The bottom of a frustrated band on an infinite decorated chain of four sites per cell

The operator cᵢ† puts a particle on site i. H is the sum of h over all shifts of the site numbers by multiples of 4. Enclose the lowest one-particle energy E₀ for
  (a) h = (c₁†c₂ + c₁†c₃ + 2c₁†c₄ + c₁†c₅ − c₂†c₃ + 2c₂†c₄ + 2c₄†c₅ − c₄†c₇ + h.c.) + c₃†c₃ + 2c₄†c₄
  (b) h = (−2c₁†c₂ − 2c₁†c₃ − 2c₁†c₄ − 2c₁†c₅ + c₂†c₃ + c₂†c₄ + c₄†c₅ + c₄†c₇ + h.c.) + c₂†c₂ + c₃†c₃ + c₄†c₄
  (c) h = (c₁†c₂ + c₁†c₃ + c₁†c₄ + c₁†c₅ + c₂†c₃ + c₂†c₄ + c₄†c₅ − c₄†c₇ + h.c.) + c₁†c₁ − c₃†c₃
  (d) h = (−c₁†c₂ + c₁†c₃ − 2c₁†c₄ − c₁†c₅ + c₂†c₃ − c₂†c₄ − 2c₄†c₅ − c₄†c₇ + h.c.) + c₃†c₃ + c₄†c₄

Bounds are rounded outwards (lower ones down, upper ones up). Percentages come from the rounded numbers as printed.

(a) For amplitudes that gain a phase z = exp(ik) per cell, H becomes
  [z + z⁻¹, 1, 1, 2 + 2z⁻¹]
  [1, 0, −1, 2]
  [1, −1, 1, −z⁻¹]
  [2 + 2z, 2, −z, 2]
Making every hopping negative can only lower E₀, as replacing ψ by |ψ| shows. The least ratio Hψ/ψ of any positive ψ is then a lower bound (Barta). With all hoppings negative and z = 1, (7, 4, 3, 5) goes to (−41, −20, −13, −29), so E₀ ≥ −41/7 ≥ −5.86.

With the true signs, and x = cos k in [−1, 1], the leading minors of H + 3.2 are
  2x + 3.2 ≥ 1.2, least at x = −1
  6.4x + 9.24 ≥ 2.84, least at x = −1
  24.88x + 30.408 ≥ 5.528, least at x = −1
  8x² + 31.456x + 24.4016 ≥ 0.9456, least at x = −1
The last is never negative and the others are positive, so by Sylvester's criterion E₀ ≥ −3.2. But det(H + 3.1) = 8x² + 27.562x + 13.4851 is −6.0769 at x = −1, so a level lies below −3.1.

Hence −3.2 ≤ E₀ ≤ −3.1, a gap of 2.6% of the upper bound's depth below the spectrum's mean (at 3/4). Numerically (uncertified) E₀ ≈ −3.1874, so the upper bound has 87% of the slack.

(b) Now H(z) is
  [−2z − 2z⁻¹, −2, −2, −2 + z⁻¹]
  [−2, 1, 1, 1]
  [−2, 1, 1, z⁻¹]
  [−2 + z, 1, z, 1]
With all hoppings negative and z = 1, (8, 3, 3, 4) goes to (−56, −20, −20, −26), so E₀ ≥ −7.

With the true signs, the leading minors of H + 5.2 are
  −4x + 5.2 ≥ 1.2, least at x = 1
  −24.8x + 28.24 ≥ 3.44, least at x = 1
  −149.76x + 153.088 ≥ 3.328, least at x = 1
  −8x² − 705.952x + 726.2656 ≥ 12.3136, least at x = 1
So E₀ ≥ −5.2. But det(H + 5.1) = −8x² − 667.284x + 662.7431 is −12.5409 at x = 1, so a level lies below −5.1.

Hence −5.2 ≤ E₀ ≤ −5.1, a gap of 1.7% of the upper bound's depth below the spectrum's mean (at 3/4). Numerically E₀ ≈ −5.1517, so the upper bound has 52% of the slack.

(c) Now H(z) is
  [1 + z + z⁻¹, 1, 1, 1 + z⁻¹]
  [1, 0, 1, 1]
  [1, 1, −1, −z⁻¹]
  [1 + z, 1, −z, 0]
With all hoppings negative and z = 1, (6, 4, 5, 5) goes to (−25, −16, −20, −21), so E₀ ≥ −21/5 = −4.2.

With the true signs, the leading minors of H + 2.8 are
  2x + 3.8 ≥ 1.8, least at x = −1
  5.6x + 9.64 ≥ 4.04, least at x = −1
  8.08x + 12.752 ≥ 4.672, least at x = −1
  −4x² − 2.256x + 10.1456 ≥ 3.8896, least at x = 1
So E₀ ≥ −2.8. But det(H + 2.7) = −4x² − 3.994x + 5.9241 is −2.0699 at x = 1, so a level lies below −2.7.

Hence −2.8 ≤ E₀ ≤ −2.7, a gap of 3.7% of the upper bound's depth below the spectrum's mean (at 0). Numerically E₀ ≈ −2.7367, so the lower bound has 63% of the slack.

(d) Now H(z) is
  [−z − z⁻¹, −1, 1, −2 − 2z⁻¹]
  [−1, 0, 1, −1]
  [1, 1, 1, −z⁻¹]
  [−2 − 2z, −1, −z, 1]
With all hoppings negative and z = 1, (8, 3, 3, 6) goes to (−46, −17, −14, −32), so E₀ ≥ −23/4 = −5.75.

With the true signs, the leading minors of H + 5.2 are
  −2x + 5.2 ≥ 3.2, least at x = 1
  −10.4x + 26.04 ≥ 15.64, least at x = 1
  −62.48x + 149.048 ≥ 86.568, least at x = 1
  −4x² − 606.096x + 612.8976 ≥ 2.8016, least at x = 1
So E₀ ≥ −5.2. But det(H + 5.1) = −4x² − 577.622x + 556.2021 is −25.4199 at x = 1, so a level lies below −5.1.

Hence −5.2 ≤ E₀ ≤ −5.1, a gap of 1.8% of the upper bound's depth below the spectrum's mean (at 1/2). Numerically E₀ ≈ −5.1905, so the upper bound has 91% of the slack.